A local average in the hard-core lattice gas on the square-kagome lattice

The infinite square-kagome lattice has sites A to F in each cell (x,y). The bonds are A–B, A–C, A–D, A–F(0,−1), B–C(1,0), B–E, B–F(0,−1), C–D, C–E(−1,0), D–E, D–F, E–F and their translates, where a bare letter means cell 0. Each site holds n = 0 or 1 particles. The Boltzmann weight has a factor (1 − nᵢnⱼ) for each bond. Bound ⟨nᵢ⟩ on site E, averaged over the lattice's symmetries, in any periodic Gibbs state.

Bounds are rounded outwards (lower ones down, upper ones up), and the gaps between them come from the printed numbers.

Averaging over lattice symmetries keeps a state Gibbs. In a Gibbs state any finite set of free sites has Boltzmann probabilities given its boundary (the Dobrushin–Lanford–Ruelle equations), but the boundary's distribution is unknown. So any quantity's average lies between its least and greatest conditional mean, and terms that average to zero by symmetry may be added to it first. The tables give these conditional means, with one boundary state for each distinct row of means, and in each ⟨X⟩ is the wanted average. Boundary states that break an exclusion, or leave the free sites no allowed state, cannot occur and are left out.

Let site 0 = A be free, with the boundary 1 = B, 2 = C, 3 = D, 4 = F(0,−1). Take X = n₀ and Y = (n₁ + n₃)/2. By symmetry ⟨X⟩ = ⟨Y⟩.
boundary | odds 0:1 | X | Y | X − (X − Y) | X − (1/3)(X − Y)
0000 | 1:1 | 1/2 | 0 | 0 | 1/3
0001 | 1:0 | 0 | 0 | 0 | 0
0010 | 1:0 | 0 | 1/2 | 0.500 | 0.167
1010 | 1:0 | 0 | 1 | 1.000 | 1/3
X − (X − Y) is least at 0000 and 0001, so ⟨X⟩ ≥ 0. X − (1/3)(X − Y) is greatest at 0000 and 1010, so ⟨X⟩ ≤ 1/3.

Let sites 0 = A and 1 = B be free, with the boundary 2 = C, 3 = D, 4 = F(0,−1), 5 = C(1,0), 6 = E. Take X = (n₀ + n₁)/2 and Y = (n₃ + n₆)/2. By symmetry ⟨X⟩ = ⟨Y⟩.
boundary | odds 00:01:10 | X | Y | X − (X − Y) | X − (1/7)(X − Y)
00000 | 1:1:1 | 1/3 | 0 | 0 | 2/7
00001 | 1:0:1 | 1/4 | 1/2 | 0.500 | 2/7
00010 | 1:0:1 | 1/4 | 0 | 0 | 0.214
00100 | 1:0:0 | 0 | 0 | 0 | 0
00101 | 1:0:0 | 0 | 1/2 | 0.500 | 0.071
X − (X − Y) is least at 00000, 00010 and 00100, so ⟨X⟩ ≥ 0. X − (1/7)(X − Y) is greatest at 00000 and 00001, so ⟨X⟩ ≤ 2/7.

Using every such identity gives a linear program for the boundary states' probabilities. Each row below adds one set of free sites, which replaces any that it contains. Gaps are relative to |⟨nᵢ⟩|, which is 0.203 at the last row's midpoint.
region added | unknowns | ⟨nᵢ⟩ ≥ | ⟨nᵢ⟩ ≤ | gap | time
each single site | 10 | 0.000 | 0.334 | 165% | 0.01 s
A, B | 14 | 0.000 | 0.286 | 141% | 0.01 s
A, C | 28 | 0.199 | 0.215 | 7.9% | 0.02 s
A, B, D | 31 | 0.1999 | 0.2084 | 4.2% | 0.02 s
B(−1,0), A, C | 34 | 0.1999 | 0.2084 | 4.2% | 0.02 s
A, B, D, E | 27 | 0.1999 | 0.2084 | 4.2% | 0.01 s
A, B, C, D, E | 35 | 0.2003 | 0.2059 | 2.8% | 0.02 s
A, B, D, E, A(1,0), C(1,0) | 48 | 0.2020 | 0.2044 | 1.2% | 0.02 s
A, B, D, E, A(1,0), C(1,0), D(1,0) | 36 | 0.2023 | 0.2040 | 0.84% | 0.02 s
A, B, D, E, A(1,0), B(1,0), C(1,0), D(1,0) | 80 | 0.2023 | 0.2040 | 0.84% | 0.06 s

In row 10, the range is [0.0000, 0.4286] from one region and its own symmetries alone, [0.1910, 0.2093] with identities between single sites and [0.2023, 0.2040] with those between pairs. With an added weight w^(nᵢ) for each site, row 10 gives [0.1894, 0.1908] at w = 4/5, [0.1946, 0.1961] at w = 7/8, [0.2098, 0.2117] at w = 8/7 and [0.2147, 0.2168] at w = 5/4.